Quantum free energy of a cubic–quartic well at T = 1/2

With ħ and Boltzmann's constant 1, H = p²/2 + V on the whole line, and V = (1/2)x⁴ − 2x³ + (3/2)x². Bound F = −T ln Z, where Z = tr e^(−H/T).

Bounds are rounded outwards (lower ones down, upper ones up), and the gaps between them come from the printed numbers, unless stated otherwise.

Take a Gaussian state centred at 43/20 with variances 1/5 in x and 9/7 in p. By Wick, ⟨x⁴⟩ ≈ 27.034506, ⟨x³⟩ ≈ 11.228375 and ⟨x²⟩ ≈ 4.8225, so ⟨H⟩ ≈ 0.642857 + 13.517253 − 22.456750 + 7.233750 ≈ −1.062890. The variances' product is (n + ½)² = 9/35, and that Bose occupation n gives the entropy S = (n + 1)ln(n + 1) − n ln n ≈ 0.042217. Any state has ⟨H⟩ − TS ≥ F (Gibbs–Bogoliubov), so F ≤ −1.0839.

Oscillator states |n⟩ of frequency 5/2 about 13/6 have ⟨H⟩ ≈ 0.12n² + 2.40333n − 1.08035, whose lowest values are −1.080, 1.443, 4.206, 7.210, 10.453. By Peierls's inequality their Boltzmann factors sum to at most Z, so all those with n ≤ 39 together give F ≤ −1.0835.

From below, V = (5/12)x² − (11/6)x − 121/288 + P with P = (1/2)(x² − 2x − 11/12)² ≥ 0. Dropping P lowers every level, and leaves a harmonic well with floor −3509/1440 at 11/5 and ω² = 5/6. The floor plus T ln(2 sinh(ω/2T)), about −2.43681 + 0.36860, gives F ≥ −2.0683.

Golden–Thompson, tr e^(A+B) ≤ tr e^A e^B, puts F above its classical value: Z ≤ √(T/2π) ∫e^(−V/T). The first factor is 0.2821, and interval arithmetic puts the integral at most 84.28, so F ≥ −1.5844. Keeping ω²(x − 2)²/2 with the kinetic energy, for ω = 5/4, Mehler's kernel gives Z ≤ √(ω/(2π sinh(ω/T))) ∫exp((κ(x − 2)² − V)/T) with κ = ω²/2 − Tω tanh(ω/2T) ≈ 0.2511. The first factor is 0.1813, and with κ unrounded the integral is at most 98.93, so F ≥ −1.4435.

Jensen's inequality for paths about their centroid (Feynman–Hibbs) smears V with variance 1/(12T) = 1/6 into (1/2)x⁴ − 2x³ + 2x² − x + 7/24. The same formula then bounds Z from below, with an integral of at least 28.975, so F ≤ −1.0504. Binding paths to their centroid with frequency ω = 5/2 (Feynman–Kleinert) cuts the variance to v = (T/ω²)(u coth u − 1) ≈ 0.12271, where u = ω/2T, and adds T ln(sinh u/u) − ω²v/2 ≈ 0.0584. The potential is then about 0.5x⁴ − 2x³ + 1.868x² − 0.7363x + 0.2651. Unrounded, it gives an integral of at least 33.16, so F ≤ −1.1179.

Another split, picked for its gap in a larger basis, is V = 2x² − 5x − 25/8 + P with P = (1/2)(x² − 2x − 5/2)². Now keep P, and let Π project on the harmonic well's lowest states. The levels of ΠHΠ bound F from above. Replacing P by the smaller PΠ(ΠPΠ)⁻¹ΠP (Bazley–Fox) bounds it from below, and changes only finitely many harmonic levels, so the rest sum exactly. Gaps are relative to the estimated mean energy above V's minimum, Δ ≈ 1.37.
states | F ≥ | F ≤ | gap/Δ | time
2 | −1.895 | −0.501 | 102% | <0.01 s
4 | −1.155 | −1.108 | 3.4% | <0.01 s
6 | −1.146 | −1.128 | 1.3% | <0.01 s
8 | −1.1421 | −1.1409 | 0.088% | <0.01 s
12 | −1.141793 | −1.141726 | 0.0049% | <0.01 s
16 | −1.1417788 | −1.1417767 | 0.00015% | <0.01 s
24 | −1.1417786 | −1.1417785 | 7.3×10⁻⁶% | <0.01 s
With 8 states the first levels lie in [−1.123, −1.121], [0.548, 0.550], [1.60, 1.63], [3.25, 3.28], [5.08, 5.25]. With the first split, 12 states would leave an unrounded gap of 0.44% of Δ.

These are the bounds on F over a range of temperatures, with each simple method's parameters chosen anew.
T | harmonic: F ≥ | classical: F ≥ | Mehler: F ≥ | 24 states | Gaussian: F ≤ | Peierls: F ≤ | Hibbs: F ≤ | Kleinert: F ≤
2 | −3.798 | −2.485 | −2.448 | [−2.371, −2.370] | −1.909 | −1.998 | −2.367 | −2.368
1 | −2.459 | −1.587 | −1.524 | [−1.360, −1.359] | −1.169 | −1.169 | −1.341 | −1.351
1/2 | −2.069 | −1.585 | −1.444 | [−1.142, −1.141] | −1.083 | −1.083 | −1.050 | −1.117
1/4 | −1.988 | −1.821 | −1.592 | [−1.123, −1.122] | −1.079 | −1.080 | −0.800 | −1.086
1/8 | −1.982 | −2.034 | −1.737 | [−1.123, −1.122] | −1.079 | −1.080 | −0.361 | −1.081